Rydberg blockade on an 18-site patch of the triangular lattice, at detuning Δ = 0

18 atoms sit on a triangular grid of spacing 1 (dots are empty):
   .   1   2   .
 3   4   5   6   7
   8   9  10  11
12  13  14  15  16
   .  17  18   .
A radius of 1.3 blockades 37 pairs. No such pair may be doubly excited. In units of half the Rabi frequency, H = −Σ σˣᵢ − Δk on the allowed configurations, where k counts excited atoms and Δ = 0. Bound the lowest energy E₀.

Bounds, including those on Hψ/ψ, ⟨k⟩ and the cliques' levels, are rounded outwards (lower ones down, upper ones up). Widths come from the printed bounds.

Keeping the blockade only inside the cliques {1,2,5}, {3,4}, {6,7,11}, {8,12,13}, {9,10,14}, {15,16}, {17,18} enlarges the space, which can only lower the energy. Each clique is then a superatom whose drive grows as √size, with lowest level −√3 > −1.733 and −√2 > −1.415, so E₀ ≥ −4×1.733 − 3×1.415 = −11.177.

Off-diagonal elements are ≤ 0, so E₀ ≥ min Hψ/ψ for any ψ > 0 (Barta). The N(k) configurations with k excitations leave at most F(k) atoms free to be excited. Take ψ = 0.63ᵏ. Then Hψ/ψ (last column) is lowest for an excited set that leaves the most free:
k | N | such a set | its free atoms | F | −k/0.63 − 0.63F ≥
0 | 1 | {} | {1…18} | 18 | −11.34
1 | 18 | {3} | {1,2,5,6,7,9…18} | 15 | −11.04
2 | 116 | {3,12} | {1,2,5,6,7,9,10,11,14…18} | 13 | −11.37
3 | 340 | {1,3,12} | {6,7,9,10,11,14…18} | 10 | −11.07
4 | 481 | {3,7,12,16} | {1,2,5,9,10,14,17,18} | 8 | −11.39
5 | 334 | {1,3,7,12,16} | {9,10,14,17,18} | 5 | −11.09
6 | 117 | {1,3,6,9,12,16} | {17,18} | 2 | −10.79
7 | 18 | {1,3,6,9,12,15,17} | {} | 0 | −11.12
So this ψ gives E₀ ≥ −11.39. From above, ψ = 0.55ᵏ weights the rows by N×0.3025ᵏ ≈ 1, 5.45, 10.6, 9.41, 4.03, 0.846, 0.0896, 0.00417. The unrounded weights give ⟨k⟩ ≥ 2.411, so E₀ ≤ −(2/0.55)⟨k⟩ ≤ −8.76.

Now let ψ be any function of k. Barta gives E₀ ≥ −11.2 if every ratio r(k) = ψ(k+1)/ψ(k) has F(k)r(k) ≤ 11.2 − k/r(k−1). Rounding each down:
  r(0) = 11.2/18 → 0.622
  r(1) = (11.2 − 1/0.622)/15 → 0.639
  r(2) = (11.2 − 2/0.639)/13 → 0.62
  r(3) = (11.2 − 3/0.62)/10 → 0.636
  r(4) = (11.2 − 4/0.636)/8 → 0.613
  r(5) = (11.2 − 5/0.613)/5 → 0.608
  r(6) = (11.2 − 6/0.608)/2 → 0.665
and finally 11.2 − 7/0.665 ≈ 0.67 ≥ 0. This is a tridiagonal eigenproblem with squared off-diagonals (k+1)F(k) = 18, 30, 39, 40, 40, 30, 14. Rayleigh's upper bound replaces F(k) by its mean (k+1)N(k+1)/N(k), giving 18, 2²×116/18 ≈ 25.8, 3²×340/116 ≈ 26.4, 4²×481/340 ≈ 22.6, 5²×334/481 ≈ 17.4, 6²×117/334 ≈ 12.6, 7²×18/117 ≈ 7.54.

Or each excited atom brings its own factor:
atoms | neighbours | factor | true occupation ≈
3, 7, 12, 16 | 3: {4,8} | 0.68 | 0.36
1, 2, 17, 18 | 1: {2,4,5} | 0.64 | 0.20
4, 6, 13, 15 | 4: {1,3,5,8,9} | 0.64 | 0.07
8, 11 | 8: {3,4,9,12,13} | 0.34 | 0.03
5, 14 | 5: {1,2,4,6,9,10} | 0.41 | 0.04
9, 10 | 9: {4,5,8,10,13,14} | 0.64 | 0.16
Of the 1425 configurations, none is worse than the first of these three:
  {5,8,11,14} excited, none free: −2/0.41 − 2/0.34 ≥ −10.761
  {3,5,11,12,14} excited, none free: −2/0.68 − 2/0.41 − 1/0.34 ≥ −10.761
  {3,5,7,12,14,16} excited, none free: −4/0.68 − 2/0.41 ≥ −10.761
So E₀ ≥ −10.761, against −11.39 with one factor.

Barta's and Rayleigh's bounds, each optimized separately, with parameters counted after symmetry and widths relative to the 9.217 that driving provably gains:
  ψ(k), from the two tridiagonal eigenvalues (7 parameters): [−11.1910, −8.8094], 26%
  a factor per excited atom (6 parameters): [−10.6872, −9.1823], 16%
  × a function of k (12 parameters): [−10.0474, −9.1889], 9.3%
  × a factor per free atom (17 parameters): [−9.4413, −9.2141], 2.5%
  × pair factors at distance 2 in the blockade graph (32 parameters, 0.2 s): [−9.3148, −9.2158], 1.1%
  eigenvector (all 1425 configurations): [−9.2171, −9.2170]

Eigenvectors also give E₀ ≥ −8.5212 at Δ = −0.25 and −10.0047 at 0.25. By concavity in Δ, the ground state's ⟨k⟩ lies between 4(9.217 − 8.5212) = 2.7832 and 4(10.0047 − 9.217) = 3.1508.